C–H stretches of the chloromethyl anion with 2 quanta

In the chloromethyl anion (SMILES [CH2-]Cl), take 2 C–H bonds that share their C atom, and no other motion. With Δrᵢ a bond's extension and Morse parameters a = 2.06 Å⁻¹, let xᵢ = aᵢΔrᵢ ∈ ℝ, pᵢ = −i∂/∂xᵢ and yᵢ = 1 − exp(−xᵢ). Masses, angles and B3LYP/def2-TZVPPD force constants, rounded, give in cm⁻¹

H = 76.9(p₁² + p₂²) − 2.68p₁p₂ + 27500(y₁² + y₂²) + 80y₁y₂.

With eigenvalues E₀ ≤ E₁ ≤ … counted by multiplicity, enclose the cluster E₃ to E₅, in which the bonds share 2 quanta. All claims are about this model, not about experiment.

Bounds, including derived ones and the highest Ritz value, are rounded outwards (lower ones down, upper ones up), and the fraction paid for each cross term is rounded up. Percentages come from the printed numbers.

Uncoupled, the Morse levels are 2908.436(v + ½) − 76.9(v + ½)². In products of those states the cluster's diagonal energies are 8225.7 for |20⟩, |02⟩; 8379.8 for |11⟩. Moving one quantum gives elements such as ⟨20|H|11⟩ = −28.9; for harmonic bonds 1 and 2 with a single quantum it would be −1.34·18.91 + 40/18.91 = −23.2, where 18.91 is √(27500/76.9). The eigenvalues of this block are the usual local-mode estimate, and are not bounds.

To count levels, pay for each cross term out of its two squares (2|ab| ≤ a² + b²). That leaves 0.982 of the pᵢ² terms and 0.998 of the yᵢ² terms, so H is at least a sum of Morse oscillators with levels 2879.258(v + ½) − 75.5158(v + ½)². It gives E₃ ≥ 8146.9, which is 67.2 too low. But it has just 6 states with at most 2 quanta, and the lowest of the others, |03⟩, proves E₆ ≥ 10573.

That is 2183 above the highest Ritz value in those 6 products, 8390.01, so Temple's inequality, with that Ritz vector's variance, gives E₅ ≥ 8388.82. For the other levels it would divide by spacings inside the cluster. Lehmann's method needs only the outer gap: if (H − λ)(H − 10573) is negative on a j-dimensional space, then E_(6−j) > λ. The table gives the distance between Lehmann's and Ritz's bounds before rounding, for three levels and for the widest in the cluster, which is also given relative to the cluster's spread of 175.

quanta in the basis | functions | E₀ | E₃ | E₅ | widest | widest/spread | time
≤ 2 | 6 | 0.0098 | 0.83 | 1.2 | 1.2 | 0.69% | 20 ms
≤ 4 | 15 | 0.00012 | 0.17 | 0.14 | 0.17 | 0.097% | 30 ms
≤ 6 | 28 | 2.9×10⁻⁶ | 0.0050 | 0.0031 | 0.0050 | 0.0029% | 20 ms
≤ 8 | 45 | 1.9×10⁻⁷ | 0.00021 | 0.00013 | 0.00021 | 0.00012% | 30 ms

The best enclosures are 2869.91681 ≤ E₀ ≤ 2869.91682 and the following. The last column is the Ritz state's weight on products with all quanta in one bond, uncertified.

level | enclosure | block's eigenvalue | which is | weight
E₃ | [8214.12597, 8214.12619] | 8214.474 | too high | 0.94
E₄ | [8226.48363, 8226.48380] | 8226.863 | too high | 1.00
E₅ | [8389.50562, 8389.50576] | 8389.899 | too high | 0.06

The same calculation encloses the lower clusters. The lowest 2 levels of a cluster span [42.782, 42.783] with 1 quantum and [12.357, 12.358] with 2. So for these C–H bonds the span provably shrinks from 1 to 2 quanta.

Gaps and ratios use the printed bounds unless stated. Intermediate decimals and uncertified values are each rounded from full precision.